Relaxation rate of a birth–death process with pairwise autocatalysis

A count n = 0, 1, 2, … rises by one at rate b(n) = 2 + 0.2n(n − 1) (inflow + pairwise autocatalysis) and falls by one at rate d(n) = 0.5n(n − 1) + 4n/(n² + 9) (pairwise competition + substrate-inhibited removal). Bound the generator's gap Δ, with no cut-off on n.

Bounds are rounded outwards (lower ones down, upper ones up), and the constant B in Hardy's inequality is rounded up. Percentages come from the printed bounds.

For any observable f, the differences f(n+1) − f(n) decay under a tridiagonal matrix whose row n is −d(n), a(n) = b(n) + d(n+1), −b(n+1). Constants drop out, so its lowest level is Δ. A positive trial vector with successive ratios v(n) gives Chen's Barta-type bound Δ ≥ inf κ(n), κ = a(n) − d(n)/v(n−1) − b(n+1)v(n).
With v = 1, κ = (3n⁵ + 6n⁴ + 57n³ + 34n² + 250n + 180)/[5(n² + 9)(n² + 2n + 10)], and runs 0.4, 53/65, 1.25, 133/75, 2.35, 2.95, …. Its least value is at n = 0, so Δ ≥ 2/5.

From π(n+1)/π(n) = b(n)/d(n+1), the equilibrium π runs 0.051, 0.256, 0.317, 0.208, 0.100, 0.042, 0.016, 0.0060, 0.0022, …, with median 2. Hardy's inequality gives Δ ≥ 1/(4B), where B is the largest product of a tail's probability and the resistance Σ1/(πb) between it and the median. From the unrounded π, the largest on each side are 0.0513 × 11.7 for n ≤ 0 and 0.375 × 1.31 for n ≥ 3. So Δ ≥ 1/(4 × 0.601) ≥ 0.415.

To force κ ≥ x, take p(n) = b(n+1)v(n) from the pivots p(n) = a(n) − x − b(n)d(n)/p(n−1). Long values of b, d and a are shown to five digits, but used unrounded:
n | b | d | a | p at x = 1.32, rounded down | at 1.34, up
0 | 2 | 0 | 2.4 | 1.08 | 1.06
1 | 2 | 0.4 | 47/13 | 1.55 | 1.53
2 | 2.4 | 21/13 | 91/15 | 2.24 | 2.2
3 | 3.2 | 11/3 | 9.84 | 3.28 | 3.17
4 | 4.4 | 6.64 | 1274/85 | 4.76 | 4.44
5 | 6 | 180/17 | 323/15 | 6.86 | 5.89
6 | 8 | 233/15 | 855/29 | 10 | 7.05
7 | 10.4 | 623/29 | 38.838 | 15.1 | 5.81
8 | 13.2 | 2076/73 | 49.6 | – | −16.3
As p(7) ≥ b(8), continue with v = 1. Then κ(8 + j) − 1.32 ≥ (15j⁵ + 597j⁴ + 9723j³ + 80447j² + 336448j + 565290)/[25(j² + 16j + 73)(j² + 18j + 90)] ≥ 0, so Δ ≥ 1.32. The pivot −16.3 shows that a finite block has a level at or below 1.34, so Δ ≤ 1.34.

The same two tests, with x optimized:
pivots kept | tail v | Δ ≥ | Δ ≤ | width over the best upper bound | seconds
2 | 1 | 0.734 | 1.93 | 90% | 0.2
4 | 1 | 1.16 | 1.50 | 26% | 0.2
6 | 1 | 1.305 | 1.369 | 4.8% | 0.2
9 | 1 | 1.3290 | 1.3330 | 0.30% | 0.2
11 | 1 | 1.32995 | 1.33052 | 0.043% | 0.2
13 | 1 | 1.33006 | 1.33015 | 0.0068% | 0.2
15 | 1 | 1.33007 | 1.33010 | 0.0023% | 0.2

So 1.33007 ≤ Δ ≤ 1.33010, a width of 0.0023% of the upper bound. Hardy reaches 31% of that bound, and v = 1 reaches 30%. The test function n has ⟨b⟩/Var n ≈ 2.975/1.918, about 1.17 times that bound (uncertified).